Densest packings on the centred rectangular lattice that avoid given separations

The infinite centred rectangular lattice consists of the integer points (x, y) with x + y even, with metric R² = x² + 2y². Each site has an occupation n = 0 or 1. Pairs fall into symmetry classes, and no two particles may form a pair of an excluded class.

class | R² | example | pairs per site
1 | 3 | (0,0) to (1,1) | 2
3 | 8 | (0,0) to (0,2) | 1
4 | 11 | (0,0) to (3,1) | 2
5 | 12 | (0,0) to (2,2) | 2
6 | 16 | (0,0) to (4,0) | 1
7 | 19 | (0,0) to (1,3) | 2

Bound the greatest density θ of this hard-core gas, over all configurations, when the excluded classes are {1, 3, 4}, {1, 3, 4, 5}, {1, 3, 4, 5, 6} or {1, 3, 4, 5, 6, 7}.

An inequality that holds in every state of a small cluster can be averaged over all the cluster's symmetry images. That makes it a linear constraint on θ = ⟨n⟩ and on each class's P = ⟨nᵢnⱼ⟩ in any configuration, periodic or not. Below, a, b, c, … are the values on a cluster's sites, in order, and brackets give the classes of their pairs.

Excluding {1, 3, 4}.
On the pair a (0,0), b (1,1) [excluded], ⟨(1−a)(1−b)⟩ = 1 − 2θ ≥ 0. Hence θ ≤ 1/2.
On the triangle a (0,0), b (1,1), c (0,2) [all pairs excluded], only one particle fits, so 1 − 3θ ≥ 0. Hence θ ≤ 1/3.
With particles only where y ≡ 0 mod 3 (3-site cell), θ = 1/3 is attained.

Excluding {1, 3, 4, 5}. The bound θ ≤ 1/3 still holds.
With the same packing, θ = 1/3 is attained.

Excluding {1, 3, 4, 5, 6}.
On a (0,0), b (2,0), c (−1,1), d (1,1), e (3,1), f (0,2), g (2,2), add these lines, whose means follow the arrows:
  d − (a + b + c + e + f + g) → −5θ
  ab + fg − (cd + de) → 0, in a further class 2, with R² = 4
Over 12 allowed states the least sum is −1, so 1 − 5θ ≥ 0. Hence θ ≤ 1/5.
With particles only where 3x − y ≡ 0, 6 mod 20 (10-site cell), θ = 1/5 is attained.

Excluding {1, 3, 4, 5, 6, 7}.
On (−2,0), (0,0), (2,0) [ac excluded; ab, bc in class 2], the integer N = a−b+c has ⟨N⟩ = θ and ⟨N²⟩ = 3θ − 4P₂, so N(N−1) ≥ 0 gives θ − 2P₂ ≥ 0. On a (1,−1), b (0,0), c (2,0), d (−1,1), e (3,1), f (0,2), g (2,2) [ab, ac, ad, ae, af, ag, bd, be, bf, bg, cd, ce, cf, cg, de, df, dg, ef, eg excluded; bc, fg in 2], N = a+b+c+d+e+f+g has ⟨N⟩ = 7θ and ⟨N²⟩ = 7θ + 4P₂, so (N−1)(N−2) ≥ 0 gives 1 − 7θ + 2P₂ ≥ 0. Adding these two cancels P₂ and leaves 1 − 6θ ≥ 0. Hence θ ≤ 1/6.
With particles only at (−2,0), (0,0), with periods (0,4), (6,2) (12-site cell), θ = 1/6 is attained.

excluded classes | sites in the largest cluster that the bound uses | upper bound | packing's density | gap relative to that density
{1, 3, 4} | 3 | 1/3 | 1/3 | 0
{1, 3, 4, 5} | 3 | 1/3 | 1/3 | 0
{1, 3, 4, 5, 6} | 7 | 1/5 | 1/5 | 0
{1, 3, 4, 5, 6, 7} | 7 | 1/6 | 1/6 | 0